Ground-state bootstrap of two coupled Kerr oscillators and one linear mode with two-photon driving

Bosonic modes a, b and c have, with no cut-off on the number of quanta,
  H = a†²a² − 2a†a − 0.25(a†² + a²) + b†²b² − 2b†b − 0.25(b†² + b²) + 4c†c + 2(a†b + b†a) + 2(b†c + c†b) + 2(a†c + c†a).
Bound its lowest eigenvalue E₀ on both sides.

Bounds, including derived ones, are rounded outwards (lower ones down, upper ones up). Widths and growth factors come from the printed numbers.

Means are taken in a ground state, averaged over (a, b, c) → (−a, −b, −c), (a, b) → (b, a) and complex conjugation, so they are real. The equations of motion are
  [a, H] = 2a†a² − 0.5a† − 2a + 2b + 2c
  [b, H] = 2b†b² + 2a − 0.5b† − 2b + 2c
  [c, H] = 2a + 2b + 4c
Stationarity, ⟨[O, H]⟩ = 0, gives
  O = a²: 4⟨a†a³⟩ − 2⟨a²⟩ − ⟨a†a⟩ + 4⟨ab⟩ + 4⟨ac⟩ − 0.5 = 0
  O = ab: 2⟨a†a²b⟩ + 2⟨b†ab²⟩ + 2⟨a²⟩ − 4⟨ab⟩ − ⟨b†a⟩ + 2⟨ac⟩ + 2⟨b²⟩ + 2⟨bc⟩ = 0
  O = c²: 4⟨ac⟩ + 4⟨bc⟩ + 8⟨c²⟩ = 0
  O = b²: 4⟨b†b³⟩ + 4⟨ab⟩ − 2⟨b²⟩ − ⟨b†b⟩ + 4⟨bc⟩ − 0.5 = 0
  O = c†b: 2⟨b†c†b²⟩ − 2⟨b†a⟩ + 2⟨c†a⟩ − 2⟨b†b⟩ − 0.5⟨bc⟩ − 6⟨c†b⟩ + 2⟨c†c⟩ = 0
No operator lowers the ground energy, so ⟨O†[H, O]⟩ ≥ 0:
  O = a: −2⟨a†²a²⟩ + 0.5⟨a²⟩ + 2⟨a†a⟩ − 2⟨b†a⟩ − 2⟨c†a⟩ ≥ 0
  O = a†: 2⟨a†²a²⟩ − 0.5⟨a²⟩ + 2⟨a†a⟩ + 2⟨b†a⟩ + 2⟨c†a⟩ − 2 ≥ 0
  O = c: −2⟨c†a⟩ − 2⟨c†b⟩ − 4⟨c†c⟩ ≥ 0
  O = c†: 2⟨c†a⟩ + 2⟨c†b⟩ + 4⟨c†c⟩ + 4 ≥ 0
  O = a†a: ⟨a²⟩ − 2⟨b†a⟩ − 2⟨c†a⟩ ≥ 0
  O = a†b: 2⟨a†²b†a²b⟩ − 2⟨a†b†²ab²⟩ − 2⟨a†b†a²⟩ − 0.5⟨b†a²b⟩ + 0.5⟨a†ab²⟩ + 4⟨a†b†ab⟩ − 2⟨a†c†ab⟩ + 2⟨b†²ab⟩ + 2⟨b†c†ab⟩ − 2⟨b†²b²⟩ − 2⟨b†a⟩ + 0.5⟨b²⟩ − 2⟨c†b⟩ ≥ 0

For a short certificate, H equals −13.2 + Σ v†Gv, where the positive pivots of G's Gaussian elimination show that it is a sum of squares:
  v = (b², a², b†b, b†a, a†b, a†a, 1), G = [0.0642, 0.05857, 0, 0, 0, 0, −0.25; 0.05857, 0.0642, 0, 0, 0, 0, −0.25; 0, 0, 0.9358, 0.2418, −0.2418, −0.1572, −2.0595; 0, 0, 0.2418, 0.1572, −0.05857, −0.2418, 0.246; 0, 0, −0.2418, −0.05857, 0.1572, 0.2418, 0.2464; 0, 0, −0.1572, −0.2418, 0.2418, 0.9358, −2.0595; −0.25, −0.25, −2.0595, 0.246, 0.2464, −2.0595, 13.2], pivots ≈ 0.064, 0.011, 0.94, 0.095, 0.095, 0.018, 0.057
    v†Gv = a†²a² + b†²b² − 0.25(a†² + a²) − 3.026a†a + 0.976(a†b + b†a) − 0.25(b†² + b²) − 3.026b†b + 13.2
  v = (c, b, a), G = [4, 2, 2; 2, 1.026, 1.024; 2, 1.024, 1.026], pivots ≈ 4.0, 0.026, 0.0038
    v†Gv = 1.026a†a + 1.024(a†b + b†a) + 2(a†c + c†a) + 1.026b†b + 2(b†c + c†b) + 4c†c
So E₀ ≥ −13.2.

By themselves, squares O†O with O above weight 2 add nothing, since their leading terms can't cancel. They count in the rows that impose both ⟨O†O⟩ ≥ 0 and ⟨O†[H, O]⟩ ≥ 0. The weights are 1 for a and b and 2 for c. The table has the least and greatest ⟨H⟩ that the constraints allow, for all O up to a weight, from exactly checked semidefinite duals. The width between them is relative to 1.80, the best upper bound's gain over the best coherent state, whose energy is about −10.125.

constraints | free moments | lower | upper | width | seconds
squares only | 19 | −12.28 | none | — | 0.04
both, weight 2 | 28 | −12.28 | −2.70 | 5.3 | 0.08
both, weight 3 | 84 | −11.987 | −8.92 | 1.7 | 0.5
both, weight 4 | 201 | −11.9257 | −11.66 | 0.15 | 10

A trial state with 18 oscillator states a mode gives E₀ ≤ −11.9203. With constraints left out at weight 3, each bound's distance from the opposite end of the best interval, [−11.9257, −11.9203], grows by the factor in brackets:

restriction | lower | upper
O above weight 2 only annihilates | −12.26 (×5.1) | −2.70 (×3.1)
O above weight 2 has at most one creation operator | −12.03 (×1.6) | −3.50 (×2.8)
no O above weight 2 mixes modes | −12.15 (×3.4) | −3.87 (×2.7)
⟨O†[H, O]⟩ ≥ 0 only to weight 2, stationarity kept | −12.04 (×1.8) | −3.00 (×3.0)
⟨O†O⟩ only to weight 2 | −12.18 (×3.9) | −6.86 (×1.7)

With ⟨H⟩ at most the trial state's energy, the constraints bound other means, beside uncertified values.

mean of | certified at weight 3 | an optimum with squares only
a†a | [2.44, 2.59] | 2.56
c†c | [0.010, 0.045] | 0.089
a†²a² | [4.48, 5.10] | 4.79
a†² + a² | [3.12, 3.61] | 3.42
a†b + b†a | [−4.95, −4.63] | −4.77
a†b† + ab | [−4.11, −3.52] | −4.00
a†b†ab | [5.59, 6.29] | 6.25

The best coherent state, rounded to a = −1.5, b = 1.5 and c = 0, gives E₀ ≤ −10.125. On the Fock states |1, 4, 0⟩, |2, 3, 0⟩, |3, 2, 0⟩, |4, 1, 0⟩, |4, 3, 0⟩,
  H = [2, 4√2, 0, 0, 0; 4√2, −2, 6, 0, −0.5√3; 0, 6, −2, 4√2, 0; 0, 0, 4√2, 2, −0.25√6; 0, −0.5√3, 0, −0.25√6, 4],
and the vector (−0.45, 1, −1, 0.45, 0.08) gives E₀ ≤ −10.5. The ratio ⟨a†²a²⟩/⟨a†a⟩² is in [0.66, 0.86], so the number distribution is narrower than Poisson's.